Proving Temple's hypothesis for ¹Σg⁺, ³Σu⁺ and ¹Σu⁺ in two electrons on five charges 3/2 (line, R = 1.5 bohr)

Two electrons move in the continuum around fixed point charges: X(1), X(2), X(3), X(4) and X(5) lie on a line in that order, with spacing R, where R = 1.5. In atomic units Ĥ = h₁ + h₂ + 1/r₁₂, with h = −∇²/2 − (3/2)/r_X(1) − (3/2)/r_X(2) − (3/2)/r_X(3) − (3/2)/r_X(4) − (3/2)/r_X(5). Energies omit the Coulomb energy among the centres, 4·(9/4)/1.5 + 3·(9/4)/3 + 2·(9/4)/4.5 + (9/4)/6 = 9.625. The point group is D∞h, of whose rotations about the z axis only multiples of 45° are used to sort the states. In each of the sectors ¹Σg⁺ (totally symmetric), ³Σu⁺ (transforming like z) and ¹Σu⁺, the levels are E₀ ≤ E₁ ≤ …, with each multiplet counted once. How much repulsion must a bound on E₁ keep for Temple's inequality to bound E₀?

Bounds are rounded outwards (lower ones and ρ down, upper ones up). Gaps and widths come from the printed numbers, and the gaps are rounded up.

For a normalized ψ of K symmetrized correlated Gaussians, λ = ⟨Ĥ⟩ is an upper bound and r = (Ĥ − λ)ψ is the residual. If λ < ρ ≤ E₁, then (Ĥ − E₀)(Ĥ − ρ) ≥ 0, which gives Temple's E₀ ≥ λ − ‖r‖²/(ρ − λ). Even with half its kinetic energy, h is certified to stay above −6.3. So with T the electrons' kinetic energy and any s > 0, Ĥ + c ≥ (T + s)/2 for c = 12.6 + s/2. Dividing the product by Ĥ + c discounts the residual's short wavelengths, and gives the weighted bound E₀ ≥ λ − μ(ρ + c)/(ρ − λ) for a certified μ ≥ 2⟨r|(T + s)⁻¹|r⟩. Both norms are rounded up far enough to cover the rounding of λ.

The states of h below −1.38 are counted by the eigenvalues above 1 of its Birman–Schwinger kernel. Expanding that in 1425 Sturmians, with a bound on the rest, shows that eigenvalue number 24 is at most 0.996, so there are only 23: 5×σg + 4×σu + 3×πu + 2×πg + δg + δu. Gaussian orbitals |i⟩ approximate those, and 2×σg + σu + πg more allow for correlation. Bounds on their residuals prove h ≥ Σ eᵢ|i⟩⟨i| − 1.38(1 − P), where P projects on all 28. These are the main ones used below, with their radius about the centre of charge, their mean inverse distance from each kind of centre (which shows where they sit) and their e:

orbital | √⟨r²⟩ | ⟨1/r_X(1)⟩ | ⟨1/r_X(2)⟩ | ⟨1/r_X(3)⟩ | e
1σg | 1.31 | 0.38 | 0.83 | 1.28 | −4.288
1σu | 1.96 | 0.52 | 0.97 | 0.61 | −3.885
2σg | 2.27 | 0.65 | 0.68 | 0.86 | −3.436
2σu | 2.82 | 0.82 | 0.57 | 0.47 | −2.896
3σg | 2.7 | 0.70 | 0.71 | 0.69 | −2.559
4σu | 3.7 | 0.41 | 0.43 | 0.44 | −1.515

Without repulsion a configuration has its bare energy, the sum of its e. A state with an electron outside P is only known to lie above −4.288 − 1.38 = −5.668, a ceiling on every bound from these orbitals. Bazley's projection restores part of the repulsion: by Cauchy–Schwarz, 1/r₁₂ is at least the operator that is (Q r₁₂ Q)⁻¹ on a set Q of configurations and 0 elsewhere, so that replacement lowers every level. A bound is set either by an eigenvalue of the matrix inside Q or by something left outside. Q starts from the lowest two configurations. Each later step adds the lowest one outside if that holds the bound down, and otherwise the one that gains most at that step. The first few give a certificate: with their bare energies D on a diagonal and a rounded matrix M ≥ Q r₁₂ Q, completing squares in D + M⁻¹ − x leaves as many negative ones as there are eigenvalues below x. That is done with the exact M⁻¹ and shown rounded, without terms under 0.0005, and rounding M and x can leave it a little below the table's row for the same configurations. The conclusions use each table's last row, and not these short certificates. Each table also shows how far below λ the two bounds on E₀ fall with that ρ, rounded up.

¹Σg⁺ has 7·8/2 (σg⊗σg) + 5·6/2 (σu⊗σu) + 3·4/2 (πu⊗πu) + 3·4/2 (πg⊗πg) + 1·2/2 (δg⊗δg) + 1·2/2 (δu⊗δu) = 57 configurations. With K = 256 (110 s), λ = −7.893623, ‖r‖² = 0.0714, s = 2, c = 13.6 and μ = 1.02×10⁻⁵.

added to Q | its bare energy | ρ set by | ρ | ρ − λ | Temple gap | weighted gap
nothing |  | (1σu)² | −7.770 | 0.123623 | 0.578 | 0.000482
(1σg)² | −4.288 − 4.288 = −8.576 | (1σu)² | −7.770 | 0.123623 | 0.578 | 0.000482
(1σu)² | −3.885 − 3.885 = −7.770 | 1σg 2σg | −7.724 | 0.169623 | 0.421 | 0.000354
1σg 2σg | −4.288 − 3.436 = −7.724 | Q's matrix | −7.354 | 0.539623 | 0.133 | 0.000119
(2σg)² | −3.436 − 3.436 = −6.872 | Q's matrix | −7.331 | 0.562623 | 0.127 | 0.000114
1σu 2σu | −3.885 − 2.896 = −6.781 | Q's matrix | −7.316 | 0.577623 | 0.124 | 0.000111
2σg 3σg | −3.436 − 2.559 = −5.995 | Q's matrix | −7.309 | 0.584623 | 0.123 | 0.000110
all 57 |  | Q's matrix | −7.283 | 0.610623 | 0.117 | 0.000106

Dropping the repulsion already gives ρ > λ. For the first three, with x = −7.354:

rows of M | rows of M⁻¹, to four decimals | diagonal of D + M⁻¹ − x
1.658  −0.528  0.518 | 0.6737  0.1076  −0.1163 | −0.5483
−0.528  2.408  −0.831 | 0.1076  0.4937  0.1588 | 0.0777
0.518  −0.831  2.232 | −0.1163  0.1588  0.5342 | 0.1642

The quadratic form is about −0.548(v₁ − 0.196v₂ + 0.212v₃)² + 0.189(v₃ + 0.720v₂)² + 0.0008v₂². Outside Q nothing is below (2σg)² at −6.872, so E₁ ≥ −7.354.

³Σu⁺ has 7·5 (σg⊗σu) + 3·3 (πu⊗πg) + 1·1 (δg⊗δu) = 45 configurations. With K = 256 (120 s), λ = −7.7554919, ‖r‖² = 0.0654, s = 2, c = 13.6 and μ = 6.03×10⁻⁶.

added to Q | its bare energy | ρ set by | ρ | ρ − λ | Temple gap | weighted gap
nothing |  | 1σu 2σg | −7.321 | 0.4344919 | 0.151 | 0.0000872
1σg 1σu | −4.288 − 3.885 = −8.173 | 1σu 2σg | −7.321 | 0.4344919 | 0.151 | 0.0000872
1σu 2σg | −3.885 − 3.436 = −7.321 | 1σg 2σu | −7.184 | 0.5714919 | 0.115 | 0.0000677
1σg 2σu | −4.288 − 2.896 = −7.184 | Q's matrix | −6.988 | 0.7674919 | 0.0853 | 0.0000520
2σg 2σu | −3.436 − 2.896 = −6.332 | Q's matrix | −6.964 | 0.7914919 | 0.0827 | 0.0000506
1σu 3σg | −3.885 − 2.559 = −6.444 | Q's matrix | −6.960 | 0.7954919 | 0.0823 | 0.0000504
2σu 3σg | −2.896 − 2.559 = −5.455 | Q's matrix | −6.956 | 0.7994919 | 0.0819 | 0.0000502
all 45 |  | Q's matrix | −6.947 | 0.8084919 | 0.0809 | 0.0000497

Dropping the repulsion already gives ρ > λ. For the first three, with x = −6.99:

rows of M | rows of M⁻¹, to four decimals | diagonal of D + M⁻¹ − x
2.67  −0.80  0.43 | 0.4096  0.0919  −0.0470 | −0.7734
−0.80  3.34  −0.44 | 0.0919  0.3262  0.0360 | −0.0048
0.43  −0.44  2.89 | −0.0470  0.0360  0.3585 | 0.1645

The quadratic form is about −0.773(v₁ − 0.119v₂ + 0.061v₃)² + 0.167(v₃ + 0.182v₂)² + 0.0006v₂². Outside Q nothing is below 1σu 3σg at −6.444, so E₁ ≥ −6.99, against the table's −6.988.

¹Σu⁺ has 7·5 (σg⊗σu) + 3·3 (πu⊗πg) + 1·1 (δg⊗δu) = 45 configurations. With K = 256 (110 s), λ = −7.456131, ‖r‖² = 0.0741, s = 2, c = 13.6 and μ = 1.18×10⁻⁵.

added to Q | its bare energy | ρ set by | ρ | ρ − λ | Temple gap | weighted gap
nothing |  | 1σu 2σg | −7.321 | 0.135131 | 0.549 | 0.000549
1σg 1σu | −4.288 − 3.885 = −8.173 | 1σu 2σg | −7.321 | 0.135131 | 0.549 | 0.000549
1σu 2σg | −3.885 − 3.436 = −7.321 | 1σg 2σu | −7.184 | 0.272131 | 0.273 | 0.000279
1σg 2σu | −4.288 − 2.896 = −7.184 | Q's matrix | −6.838 | 0.618131 | 0.120 | 0.000130
1σu 3σg | −3.885 − 2.559 = −6.444 | Q's matrix | −6.807 | 0.649131 | 0.115 | 0.000124
1σg 4σu | −4.288 − 1.515 = −5.803 | Q's matrix | −6.804 | 0.652131 | 0.114 | 0.000123
2σu 3σg | −2.896 − 2.559 = −5.455 | Q's matrix | −6.800 | 0.656131 | 0.113 | 0.000123
all 45 |  | Q's matrix | −6.779 | 0.677131 | 0.110 | 0.000119

Dropping the repulsion already gives ρ > λ. For the first three, with x = −6.839:

rows of M | rows of M⁻¹, to four decimals | diagonal of D + M⁻¹ − x
1.601  −0.372  0.558 | 0.6871  0.0965  −0.1150 | −0.6469
−0.372  1.908  −0.621 | 0.0965  0.5782  0.1085 | 0.0962
0.558  −0.621  2.813 | −0.1150  0.1085  0.4023 | 0.0573

The quadratic form is about −0.647(v₁ − 0.149v₂ + 0.178v₃)² + 0.111(v₂ + 0.825v₃)² + 0.0023v₃². Outside Q nothing is below 1σu 3σg at −6.444, so E₁ ≥ −6.839, against the table's −6.838.

Below, E₀ is enclosed by λ and the smallest gap. Separate Ritz calculations bound E₁ from above. The width of E₀'s enclosure is given relative to the ionization energy (the ion's ground energy, from a separate trial function, less this level's upper bound: −4.285 + 7.893 = 3.608 for ¹Σg⁺, −4.285 + 7.755 = 3.470 for ³Σu⁺, −4.285 + 7.456 = 3.171 for ¹Σu⁺).

sector | leading configurations of E₀ → E₁ (uncertified) | E₀ | width | E₁ | E₁ − E₀
¹Σg⁺ | (1σg)² (84%) → (1σu)² (53%) | [−7.893729, −7.893623] | 0.0029% | [−7.283, −7.236] | [0.610, 0.658]
³Σu⁺ | 1σg 1σu (97%) → 1σu 2σg (93%) | [−7.7555416, −7.7554919] | 0.0014% | [−6.947, −6.931] | [0.808, 0.825]
¹Σu⁺ | 1σg 1σu (87%) → 1σg 2σu (52%) | [−7.456250, −7.456131] | 0.0038% | [−6.779, −6.727] | [0.677, 0.730]

The lowest triplet is ³Σu⁺, as the same methods give ³Σg⁺ ≥ −7.288, ³Πu ≥ −6.371, ³Πg ≥ −6.106 and at least −5.668 in every other sector.